Ising model on the two-layer bcc(110) film: how to share the energy among clusters

The infinite two-layer bcc(110) film consists of the integer points (x, y, z) with z = 0 or 1 and x + y + z even, with metric R² = x² + 2y² + 2z². Each site has a spin σ = ±1, and H = Σ J σᵢσⱼ − Σ h σᵢ, counting each pair once, with couplings labelled by symmetry class.

class | R² | example | pairs per site
1 | 3 | (0,0,0) to (1,1,0), Δz = 0 | 2
1′ | 3 | (0,0,0) to (1,0,1), Δz = ±1 | 1
2 | 4 | (0,0,0) to (0,1,1), Δz = ±1 | 1

Bound the ground-state energy per site, E₀, for (J₁, J₁′, J₂, h) = (10, 4, 7, 39), (3, 2, 2, 10) and (−4, 3, 4, 11).

With spatial averages M = ⟨σ⟩ and C = ⟨σᵢσⱼ⟩, the energy per site is E = 2J₁C₁ + J₁′C₁′ + J₂C₂ − hM. If a cluster's energy ε averages to E over its symmetry images, then E₀ ≥ min ε. Equal shares divide each coefficient by the number of such terms in the cluster. Optimized shares, from a linear program, move weight between terms that are congruent under the lattice's symmetries. Consistent marginals also allow differences of congruent products that are not in H, which average to zero too. Every bound is checked exactly on all states. The clusters need not be nested, and a site's letter also stands for its value.

sites | cluster | terms in M, C₁, C₁′, C₂ | states up to symmetry
5 | a (1,−1,0), b (0,0,0), c (2,0,0), d (1,1,0), e (1,0,1) | 5, 4, 2, 2 | 18
6 | a (0,0,0), b (2,0,0), c (1,1,0), d (1,0,1), e (0,1,1), f (2,1,1) | 6, 4, 4, 3 | 24
8 | a (0,0,0), b (−1,1,0), c (1,1,0), d (0,2,0), e (0,−1,1), f (−1,0,1), g (1,0,1), k (0,1,1) | 8, 8, 4, 5 | 88
9 | a (0,0,0), b (2,0,0), c (1,1,0), d (0,2,0), e (2,2,0), f (1,0,1), g (0,1,1), k (2,1,1), l (1,2,1) | 9, 8, 6, 6 | 168
12 | a (1,−1,0), b (0,0,0), c (2,0,0), d (1,1,0), e (0,2,0), f (2,2,0), g (0,−1,1), k (2,−1,1), l (1,0,1), m (0,1,1), o (2,1,1), p (1,2,1) | 12, 12, 8, 9 | 1120

The 6-site cluster can be checked by hand. The table below lists its states up to symmetry, with their sums of the terms in M, C₁, C₁′, C₂, and their energies.
For (10, 4, 7, 39), equal shares for (M, C₁, C₁′, C₂) are (−13/2, 5, 1, 7/3), which gives ε₁ ≥ −30. Adding (7/8)(a + b + e + f) − (7/4)(c + d), which averages to 0, gives ε₁′ ≥ −23.
For (3, 2, 2, 10), equal shares are (−5/3, 3/2, 1/2, 2/3), which gives ε₂ ≥ −28/3. Adding (5/12)(a + b + e + f) − (5/6)(c + d), which averages to 0, gives ε₂′ ≥ −6.
For (−4, 3, 4, 11), equal shares are (−11/6, −2, 3/4, 4/3), which gives ε₃ ≥ −15.

abcdef | sums of its terms | 6ε₁ | 12ε₁′ | 6ε₂ | 6ε₂′ | 12ε₃
++++++ | 6, 4, 4, 3 | −48 | −96 | 0 | 0 | −144
+++++− | 4, 2, 2, 1 | −70 | −161 | −12 | −17 | −102
++++−− | 2, 0, 0, −1 | −92 | −226 | −24 | −34 | −60
+++−++ | 4, 0, 0, 1 | −142 | −242 | −36 | −26 | −72
+++−+− | 2, 2, −2, −1 | −44 | −67 | −12 | −7 | −126
+++−−− | 0, 4, −4, −3 | 54 | 108 | 12 | 12 | −180
++−++− | 2, −2, 2, −1 | −140 | −259 | −36 | −31 | 6
++−+−− | 0, −4, 4, −3 | −138 | −276 | −36 | −36 | 84
++−−++ | 2, −4, −4, 3 | −180 | −276 | −56 | −36 | 64
++−−+− | 0, −2, −2, 1 | −58 | −53 | −20 | −5 | 46
++−−−− | −2, 0, 0, −1 | 64 | 170 | 16 | 26 | 28
+−+++− | 2, 0, 0, 3 | −36 | −114 | −8 | −18 | 4
+−++−+ | 2, 0, 0, −1 | −92 | −226 | −24 | −34 | −60
+−++−− | 0, −2, −2, 1 | −58 | −179 | −20 | −35 | 46
+−+−+− | 0, 0, 0, 1 | 14 | 28 | 4 | 4 | 16
+−+−−+ | 0, 0, 0, −3 | −42 | −84 | −12 | −12 | −48
+−+−−− | −2, 2, −2, −1 | 112 | 203 | 28 | 23 | −38
+−−+−− | −2, −2, 2, −1 | 16 | 11 | 4 | −1 | 94
+−−−+− | −2, 0, 0, 3 | 120 | 282 | 32 | 42 | 92
+−−−−+ | −2, 0, 0, −1 | 64 | 170 | 16 | 26 | 28
+−−−−− | −4, 2, 2, 1 | 242 | 505 | 68 | 73 | 74
−−++−− | −2, −4, −4, 3 | −24 | −132 | −16 | −36 | 152
−−+−−− | −4, 0, 0, 1 | 170 | 298 | 44 | 34 | 104
−−−−−− | −6, 4, 4, 3 | 420 | 840 | 120 | 120 | 120

For (10, 4, 7, 39), take σ = −1 only where y ≡ 0 mod 2 (4-site cell). Its moments (M, C₁, C₁′, C₂) are (0, −1, 1, −1), so E₀ ≤ −23. The table gives a lowest state of each cluster under equal shares, and its lower bounds. Gaps, in brackets, are relative to the ordering energy (a uniformly random configuration’s energy minus this one’s), 23. Consistent marginals gain nothing over optimized shares on these clusters. An entry “same” repeats the bound to its left.

sites | lowest state | equal | optimized
5 | −++−+ | −154/5 (34%) | −70/3 (1.4%)
6 | ++−−++ | −30 (30%) | −23
8 | +−−+−++− | −23 | same
9 | ++−+++−−+ | −36 (57%) | −23
12 | −++−++++−++− | −30 (30%) | −23

So E₀ = −23. On 5 sites equal shares pick −++−+, which, averaged over the cluster's symmetries, gives ⟨a⟩ = −1 but ⟨e⟩ = 1, although these are congruent.

For (3, 2, 2, 10), take the structure found for (10, 4, 7, 39). Its moments are (0, −1, 1, −1), so E₀ ≤ −6. Gaps, in brackets, are relative to the ordering energy, 6. Consistent marginals gain nothing over optimized shares on these clusters.

sites | lowest state | equal | optimized
5 | +−−++ | −8 (33%) | −20/3 (11%)
6 | ++−−++ | −28/3 (56%) | −6
8 | −++++++− | −33/5 (10%) | −6
9 | ++−+++−−+ | −28/3 (56%) | −6
12 | −++−++++−++− | −28/3 (56%) | −6

So E₀ = −6. On 5 sites equal shares pick +−−++, which gives ⟨b⟩ = −1 but ⟨e⟩ = 1.

For (−4, 3, 4, 11), take σ = −1 only where z ≡ 1 mod 2 (2-site cell). Its moments are (0, 1, −1, −1), so E₀ ≤ −15. Gaps, in brackets, are relative to the ordering energy, 15. Consistent marginals gain nothing over optimized shares on these clusters.

sites | lowest state | equal | optimized
5 | ++++− | −108/5 (44%) | −15
6 | +++−−− | −15 | same
8 | ++++−−−− | −15 | same
9 | +++++−−−− | −146/9 (8.1%) | −15
12 | ++++++−−−−−− | −15 | same

So E₀ = −15.

The linear programs for the two largest clusters took 0.08 s on 9 sites and 1 s on 12 sites.